Magnetization steps of spins 1/2 on a 12-site fragment of the face-centred cubic lattice

All 12 sites have spin s = 1/2. H = Σ J Sᵢ·Sⱼ over 19 bonds:
J = 1 on the path 1–2–…–5, the path 8–9–…–12, 1–3, 2–4, 2–5, 3–5, 4–7, 5–8, 6–9, 8–10, 8–11, 9–11, 10–12
Bound the lowest energy E(S) of each total spin. With M the total Sᶻ, which M are provably the ground state's in H − hM?

Bounds on E(S) are rounded outwards (lower ones down, upper ones up), and the largest ε is rounded up. Gaps, steps and percentages come from the printed numbers.

The polarized state has E(6) = 19×0.25 = 4.75. A magnon Σ uᵢS⁻ᵢ lowers this by ε if εuᵢ = Σⱼ J sⱼ(uᵢ − uⱼ). Here Σⱼ J sⱼ is 1 on {1,12}, 2 on {2,3,4,5,8,9,10,11} and 0.5 on {6,7}, which leads to ε(ε − 5/2)²(ε⁴ − (13/2)ε³ + (57/4)ε² − (95/8)ε + 3)(ε⁵ − (15/2)ε⁴ + (77/4)ε³ − (155/8)ε² + (53/8)ε − 1/2) = 0. The largest ε is just under 2.9379. Magnons are bosons whose hard cores and SᶻSᶻ repulsion (J > 0) only raise the energy, so E(6 − k) ≥ 4.75 − 2.9379k, and ε is the saturation field.

For S = 2, split H − 2M into solvable pieces, whose minima add up to a lower bound. S(A) sums the spins on the sites A, and a ⊗ b → c gives the sizes of two spins and of their sum. M′ is a piece's own M:
  S₁·S₂ − M′ is least at 1/2 ⊗ 1/2 → 0: −0.75 − 1×0 = −0.75; likewise S₁·S₃, S₁₀·S₁₂ and S₁₁·S₁₂
  S₄·S₇ − M′ is least at 1/2 ⊗ 1/2 → 0: −0.75 − 1×0 = −0.75; likewise S₆·S₉
  S₅·S₈ − M′ is least at 1/2 ⊗ 1/2 → 0: −0.75 − 1×0 = −0.75
  0.5 S(2,3,4,5)² − M′ is least at spin 0: 0.5×0 − 1×0 = 0; likewise S(8,9,10,11)²
The pieces' fields total 2×1 = 2 on 1…5, 8…12; 1 on 6, 7. The field missing on single spins costs at most 2×1×(1/2) = 1. Subtract the squares' s(s+1) terms, 3. The sum is −4×0.75 − 2×0.75 − 0.75 − 1 − 3 = −9.25, so at M = S, E(S) ≥ −9.25 + 2S.

A moment bound minimizes ⟨H⟩ requiring only ⟨O†O⟩ ≥ 0 for spin polynomials O of a given degree (at degree 3, scalars and vectors on connected sites), and that S² acts as S(S+1) in the moments used. From degree 2 it also uses two facts about a sector's lowest state: ⟨[H, Sᵢ·Sⱼ×Sₖ]⟩ = 0, and ⟨[O, [H, O]]⟩ ≥ 0 for O = Σ c Sᵢ·Sⱼ. At S = 2 the sizes are 26 (<0.1 s), 430 (0.5 s) and 857 (1 s) moments. Certified bounds on E(S), with the pieces retuned for each S:
S | multiplets | magnons ≥ | pieces ≥ | degree 1 ≥ | degree 2 ≥ | degree 3 ≥ | trial ≤
5 | 11 | 1.812 | 1.750 | −2.952 | 1.773 | 1.812 | 1.813
4 | 54 | −1.126 | −1.250 | −4.935 | −0.753 | −0.683 | −0.674
3 | 154 | −4.064 | −3.250 | −6.443 | −2.739 | −2.611 | −2.579
2 | 275 | −7.002 | −5.250 | −7.503 | −4.166 | −4.085 | −4.056
1 | 297 | −9.940 | −6.250 | −8.110 | −5.067 | −5.005 | −4.994
0 | 132 | −12.878 | −6.250 | −8.251 | −5.348 | −5.339 | −5.338

Relative to the spectrum's width, about 4.75 + 5.338 = 10.088, the worst gaps to the trial energies are 75% for magnons (at S = 0), 12% for pieces (at S = 1), 47% for degree 1 (at S = 5), 1.6% for degree 2 (at S = 3) and 0.32% for degree 3 (at S = 3).

M = S is lowest wherever its trial energy − hS is below the lower bound − hS′ of every other spin S′. That proves these steps below saturation:
  M = 0 between h = 0 and −5.005 + 5.338 = 0.333
  M = 1 between h = −4.994 + 5.339 = 0.345 and −4.085 + 4.994 = 0.909
  M = 2 between h = −4.056 + 5.005 = 0.949 and −2.611 + 4.056 = 1.445
  M = 3 between h = −2.579 + 4.085 = 1.506 and −0.683 + 2.579 = 1.896
  M = 4 between h = −0.674 + 2.611 = 1.937 and 1.812 + 0.674 = 2.486
  M = 5 between h = 1.813 + 0.683 = 2.496 and 4.75 − 1.813 = 2.937
The widest of these, at 1/6 of the full M, spans 19% of the saturation field.